Slicing a valley into transverse oscillators

A particle in two dimensions has H = −∇² + V with V = 4x⁴ + x + 4(y − x/2)² (ħ²/2m = 1). E₀ is its lowest energy. Bound E₀ from below by solving for y at fixed x, and from above by a trial state.

Bounds are rounded outwards (lower ones down, upper ones up). Gaps and percentages come from the rounded numbers as printed.

At fixed x the y oscillator has energy at least 2. So E₀ is at least the lowest level of a particle on the line, for which now V = 4x⁴ + x + 2. For real W(x), integrating ‖ψ′ + Wψ‖² by parts gives H = A†A + U, with A = d/dx + W and U = V + W′ − W². As A†A ≥ 0, E₀ ≥ inf U, and a number lies under U if the difference can be written with no negative term.

With W = ax, U = 4x⁴ − a²x² + x + a + 2, and inf U is largest near a = 1.41. For W = x,
  W′ = 1 and W² = x²
  U = 4x⁴ − x² + x + 3
  U − 5/2 = 4x⁴ − x² + x + 1/2 = (x + 1/2)²[4(x − 1/2)² + 1] ≥ 0
so E₀ ≥ 5/2 = 2.5.

With W = bx + a, U = 4x⁴ − b²x² + (1 − 2ab)x − a² + b + 2, and inf U is largest near a = 0.304 and b = 1.65. For W = 5x/3 + 1/3,
  W′ = 5/3 and W² = 25x²/9 + 10x/9 + 1/9
  U = 4x⁴ − 25x²/9 − x/9 + 32/9
  U − 541/180 = 4x⁴ − 25x²/9 − x/9 + 11/20 = (x − 3/5)²[4(x + 3/5)² + 56/675] + (13/675)(x − 3/10)² ≥ 0
so E₀ ≥ 541/180 > 3.005.

Upper bound, in the plane. Under ψ², let x and y − κx/2 be independent Gaussians with variances α and β, and means x₀ and 0. The Gaussian has ⟨H⟩ = 1/(4α) + 1/(4β) + κ²/(16β) + 4x₀⁴ + 24x₀²α + 12α² + x₀ + 4β + (1 − κ)²(x₀² + α), and α = 1/5, β = 1/4, κ = 1/2 and x₀ = −1/10 give E₀ ≤ 5/4 + 1 + 1/16 + 1071/2500 + 1 + 21/400 = 18967/5000 < 3.794.

So 3.005 ≤ E₀ ≤ 3.794, a gap of 19% of the zero-point energy (4.05). Numerically (uncertified) E₀ ≈ 3.7478. On the same scale the lower bounds 2.500 and 3.005 miss it by 31% and 18%, and the upper by 1.1%. The problem on the line has its level near 3.6311, so slicing causes 16% of the best lower bound's miss.